A Delsarte–Yudin test of an eigenspace embedding of the point graph of a generalized hexagon of order (2, 1) as a ground state of exp(−2r)/r on S⁷

N = 21 classical particles lie on the unit sphere in ℝ⁸, and r is the chord between two. The energy E sums exp(−2r)/r over all 210 pairs, and E₀ is its minimum. The candidate is the vertices of the point graph of a generalized hexagon of order (2, 1), which is distance-regular with intersection array {4, 2, 2; 1, 1, 2}, projected on the eigenspace −2 of its adjacency matrix and normalized.

Bounds are rounded outwards (lower ones down, upper ones up). Unlike other decimals, differences from a bound (also as percentages) use its printed value.

A vertex has 4, 8, 8 others at graph distances 1, 2, 3. The eigenvalue equation for the inner products t_i at distance i reads 4t₁ = −2, 1 + t₁ + 2t₂ = −2t₁, t₁ + t₂ + 2t₃ = −2t₂, so they are −1/2, 1/4, −1/8. Their squares sum to 21/8 over all vertices, which confirms the dimension 21/(21/8) = 8.

Write exp(−2r)/r as f(t), with t = x·y = 1 − r²/2. The zonal polynomials of S⁷ are P₁ = t, P₂ = (8t² − 1)/7, P₃ = (10t³ − 3t)/7, P₄ = (40t⁴ − 20t² + 1)/21, P₅ = (56t⁵ − 40t³ + 5t)/21, … Decimals are calculated from unrounded values, and then rounded.
t | partners n | f | P₂ | P₃ | P₄ | P₅
−1/2 | 4 | 0.018072 | 1/7 | 1/28 | −1/14 | 1/28
−1/8 | 8 | 0.033191 | −1/8 | 13/256 | 17/512 | −107/4096
1/4 | 8 | 0.070494 | −1/14 | −19/224 | −1/224 | 29/896
So E/N = ½ Σ n f = 0.4509. The candidate's structure factors S_k = 1 + Σ n P_k are S₁ = 0, S₂ = 0, S₃ = 195/224, S₄ = 423/448, S₅ = 4275/3584, so it's a 2-design. Any configuration's S_k are sums of squares, and for h = Σ c_k P_k,
2E/N = 21c₀ − h(1) + Σ n (f − h) + Σ_(k≥1) c_k S_k.
A bound needs h ≤ f and c₁, c₂, … ≥ 0.

Interpolating f at its own −1/2, −1/2, −1/8, −1/8, 1/4, 1/4 gives Newton coefficients 0.018072, 0.026891, 0.035808, 0.037404, 0.053381, 0.071435, and h = 0.059181 + 0.1243 P₁ + 0.14367 P₂ + 0.11877 P₃ + 0.065528 P₄ + 0.026788 P₅. It proves E₀/N ≥ 0.3522, and misses the candidate by (c₃S₃ + c₄S₄ + c₅S₅)/2 ≈ 0.099.

In an ideal 3-design, the 20 partners would have Σt = −1, Σt² = 13/8, Σt³ = −1. Gauss quadrature puts them at the roots of 96t² + 56t − 5, that is at −0.662, 0.0787, with weights 3.47, 16.53. Let h touch f nearby. The divided differences of f at −2/3, −2/3, 1/7, 1/7 are
order 0: 0.014215, 0.014215, 0.055681, 0.055681
order 1: 0.019836, 0.051223, 0.11754
order 2: 0.038772, 0.081915
order 3: 0.053294
Newton's products expand as
t + 2/3 = 2/3 + P₁
(t + 2/3)² = 41/72 + (4/3) P₁ + (7/8) P₂
(t + 2/3)²(t − 1/7) = 43/504 + (349/630) P₁ + (25/24) P₂ + (7/10) P₃
So h = 0.054064 + 0.10106 P₁ + 0.08944 P₂ + 0.037305 P₃. The slack f − h = (t + 2/3)²(t − 1/7)² f⁽⁴⁾(ξ)/24 is nonnegative, like every derivative of f. Hence E₀/N ≥ (21c₀ − h(1))/2 ≈ (21 × 0.054064 − 0.28187)/2, and
0.4267 ≤ E₀/N ≤ 0.4509.

These bounds differ by 0.0242, which is 14% of the 0.176 saved over random positions. Of the slack, 3.5% comes from t = −1/2, 17.3% from t = −1/8, 11.9% from t = 1/4 and 67.3% from S₃. The candidate is not a ground state: numerical descent reaches a verified E/N ≤ 0.4335, which is below the candidate's E/N by 0.0174, or 72% of the gap. So 0.4267 ≤ E₀/N ≤ 0.4335.

Lower degrees give 0.380 (degree 1, contacts at −0.05) and 0.417 (degree 2, contacts at −1, 0.033).